Temple's inequality for a linear rotor in an axial field

(a) A linear rotor has H = L² + V with V = −cos θ + 6 cos²θ, in units of its rotational constant. E₀ is its lowest energy with L_z = 2. Enclose E₀ from the mean and variance of H in simple states, with a proved bound on the next level.
(b) As in (a), with V = −2 cos θ + 6 cos²θ.
(c) As in (a), with V = −6 cos θ + 6 cos²θ.

Bounds are rounded outwards (lower ones down, upper ones up), and energy variances are rounded up. Gaps and percentages come from the rounded numbers as printed.

(a) Writing ψ = f(θ) sin²θ e^(2iϕ) turns H into −∇² + V on f, where ∇²f = f″ + 5f′ cot θ, with weight sin⁵θ, and V gains the constant 6. With c = cos θ ∈ [−1, 1] and the constant 6 included, V = 6c² − c + 6.

Let E₁ be the next level in this sector. Without V, level n is n(n + 5). Since
  V − 47/8 = 6c² − c + 1/8 = 2(c − 1/4)² + 4c² ≥ 0
min–max gives E₁ ≥ 6 + 47/8 = 95/8.

If E₁ ≥ ρ, then (H − E₀)(H − ρ) ≥ 0, so a state of mean energy η < ρ and variance σ² gives Temple's bounds η − σ²/(ρ − η) ≤ E₀ ≤ η. Take ρ = 95/8.

For f = 1, (H − 6)f = 6c² − c. Averaging over the normalized measure, ⟨cⁿ⁺²⟩/⟨cⁿ⟩ = (n + 1)/(n + 7) and odd moments vanish, so ⟨c²⟩ = 1/7 and ⟨c⁴⟩ = 1/21. Then
  (f, (H − 6)f) = ⟨6c² − c⟩ = 6/7
  ‖(H − 6)f‖² = ⟨36c⁴ − 12c³ + c²⟩ = 12/7 + 1/7 = 13/7
so η = 6 + 6/7 = 48/7 and σ² = 13/7 − (6/7)² = 55/49. Thus E₀ ≥ 48/7 − (55/49)/(95/8 − 48/7) = 1864/281 > 6.6334.

For f = 1 + c/8 − 3c²/8, (H − 7)f = −9c⁴/4 + 9c³/8 + c² − 3c/8 − 1/4. With ⟨c⁶⟩ = 5/231 and ⟨c⁸⟩ = 5/429 as well,
  ‖f‖² = ⟨9c⁴/64 − 3c³/32 − 47c²/64 + c/4 + 1⟩ = 3/448 − 47/448 + 1 = 101/112
  (f, (H − 7)f) = ⟨27c⁶/32 − 45c⁵/64 − 159c⁴/64 + 89c³/64 + 67c²/64 − 13c/32 − 1/4⟩ = 45/2464 − 53/448 + 67/448 − 1/4 = −247/1232
  ‖(H − 7)f‖² = ⟨81c⁸/16 − 81c⁷/16 − 207c⁶/64 + 63c⁵/16 + 41c⁴/32 − 21c³/16 − 23c²/64 + 3c/16 + 1/16⟩ = 135/2288 − 345/4928 + 41/672 − 23/448 + 1/16 = 2939/48048
so η = 7 + (−247/1232)/(101/112) = 7530/1111 and σ² = (2939/48048)/(101/112) − (247/1111)² < 0.0185. Thus E₀ ≥ 7530/1111 − 0.0185/(95/8 − 7530/1111) > 6.7740.

So 6.7740 ≤ E₀ ≤ 6.7777, a gap of 0.054% of the height above the bottom of the well (6.82). Numerically (uncertified) E₀ ≈ 6.77702. On the same scale the lower bounds 6.6334 and 6.7740 miss it by 2.1% and 0.044%, and the upper bounds 6.8572 and 6.7777 by 1.2% and 0.010%. Weinstein's η − σ, which is first order in σ, gives only E₀ ≥ 6.6416 for the last state.

(b) With c = cos θ ∈ [−1, 1] and the constant 6 included, V = 6c² − 2c + 6.

Without V, level n is n(n + 5). Since
  V − 35/6 = 6c² − 2c + 1/6 = 6(c − 1/6)² ≥ 0
min–max gives E₁ ≥ 6 + 35/6 = 71/6.

Take ρ = 71/6.

For f = 1 + c/2, (H − 7)f = 3c³ + 5c² + c/2 − 1. Averaging over the normalized measure, ⟨cⁿ⁺²⟩/⟨cⁿ⟩ = (n + 1)/(n + 7) and odd moments vanish, so ⟨c²⟩ = 1/7, ⟨c⁴⟩ = 1/21 and ⟨c⁶⟩ = 5/231. Then
  ‖f‖² = ⟨c²/4 + c + 1⟩ = 1/28 + 1 = 29/28
  (f, (H − 7)f) = ⟨3c⁴/2 + 11c³/2 + 21c²/4 − 1⟩ = 1/14 + 3/4 − 1 = −5/28
  ‖(H − 7)f‖² = ⟨9c⁶ + 30c⁵ + 28c⁴ − c³ − 39c²/4 − c + 1⟩ = 15/77 + 4/3 − 39/28 + 1 = 1049/924
so η = 7 + (−5/28)/(29/28) = 198/29 and σ² = (1049/924)/(29/28) − (5/29)² < 1.07. Thus E₀ ≥ 198/29 − 1.07/(71/6 − 198/29) > 6.6138.

For f = 1 + c/4 − 3c²/8, (H − 7)f = −9c⁴/4 + 9c³/4 + 5c²/8 − 3c/4 − 1/4. With ⟨c⁸⟩ = 5/429 as well,
  ‖f‖² = ⟨9c⁴/64 − 3c³/16 − 11c²/16 + c/2 + 1⟩ = 3/448 − 11/112 + 1 = 407/448
  (f, (H − 7)f) = ⟨27c⁶/32 − 45c⁵/32 − 123c⁴/64 + 43c³/16 + 17c²/32 − 13c/16 − 1/4⟩ = 45/2464 − 41/448 + 17/224 − 1/4 = −1219/4928
  ‖(H − 7)f‖² = ⟨81c⁸/16 − 81c⁷/8 + 9c⁶/4 + 99c⁵/16 − 119c⁴/64 − 33c³/16 + c²/4 + 3c/8 + 1/16⟩ = 135/2288 + 15/308 − 17/192 + 1/28 + 1/16 = 22559/192192
so η = 7 + (−1219/4928)/(407/448) = 30120/4477 and σ² = (22559/192192)/(407/448) − (1219/4477)² < 0.0551. Thus E₀ ≥ 30120/4477 − 0.0551/(71/6 − 30120/4477) > 6.7169.

So 6.7169 ≤ E₀ ≤ 6.7278, a gap of 0.16% of the height above the bottom of the well (6.89). Numerically (uncertified) E₀ ≈ 6.72547. On the same scale the lower bounds 6.6138 and 6.7169 miss it by 1.6% and 0.12%, and the upper bounds 6.8276 and 6.7278 by 1.5% and 0.034%. Weinstein's η − σ, which is first order in σ, gives only E₀ ≥ 6.4929 for the last state.

(c) With c = cos θ ∈ [−1, 1] and the constant 6 included, V = 6c² − 6c + 6.

Without V, level n is n(n + 5). Since
  V − 9/2 = 6c² − 6c + 3/2 = 6(c − 1/2)² ≥ 0
min–max gives E₁ ≥ 6 + 9/2 = 21/2.

Take ρ = 21/2.

For f = 1 + 2c/3, (H − 6)f = 4c³ + 2c² − 2c. Averaging over the normalized measure, ⟨cⁿ⁺²⟩/⟨cⁿ⟩ = (n + 1)/(n + 7) and odd moments vanish, so ⟨c²⟩ = 1/7, ⟨c⁴⟩ = 1/21 and ⟨c⁶⟩ = 5/231. Then
  ‖f‖² = ⟨4c²/9 + 4c/3 + 1⟩ = 4/63 + 1 = 67/63
  (f, (H − 6)f) = ⟨8c⁴/3 + 16c³/3 + 2c²/3 − 2c⟩ = 8/63 + 2/21 = 2/9
  ‖(H − 6)f‖² = ⟨16c⁶ + 16c⁵ − 12c⁴ − 8c³ + 4c²⟩ = 80/231 − 4/7 + 4/7 = 80/231
so η = 6 + (2/9)/(67/63) = 416/67 and σ² = (80/231)/(67/63) − (14/67)² < 0.282. Thus E₀ ≥ 416/67 − 0.282/(21/2 − 416/67) > 6.143.

So 6.143 ≤ E₀ ≤ 6.209, a gap of 0.86% of the height above the bottom of the well (7.69). Numerically (uncertified) E₀ ≈ 6.1895. On the same scale the lower bound misses it by 0.60%, and the upper by 0.25%. Weinstein's η − σ, which is first order in σ, gives only E₀ ≥ 5.677 for this state.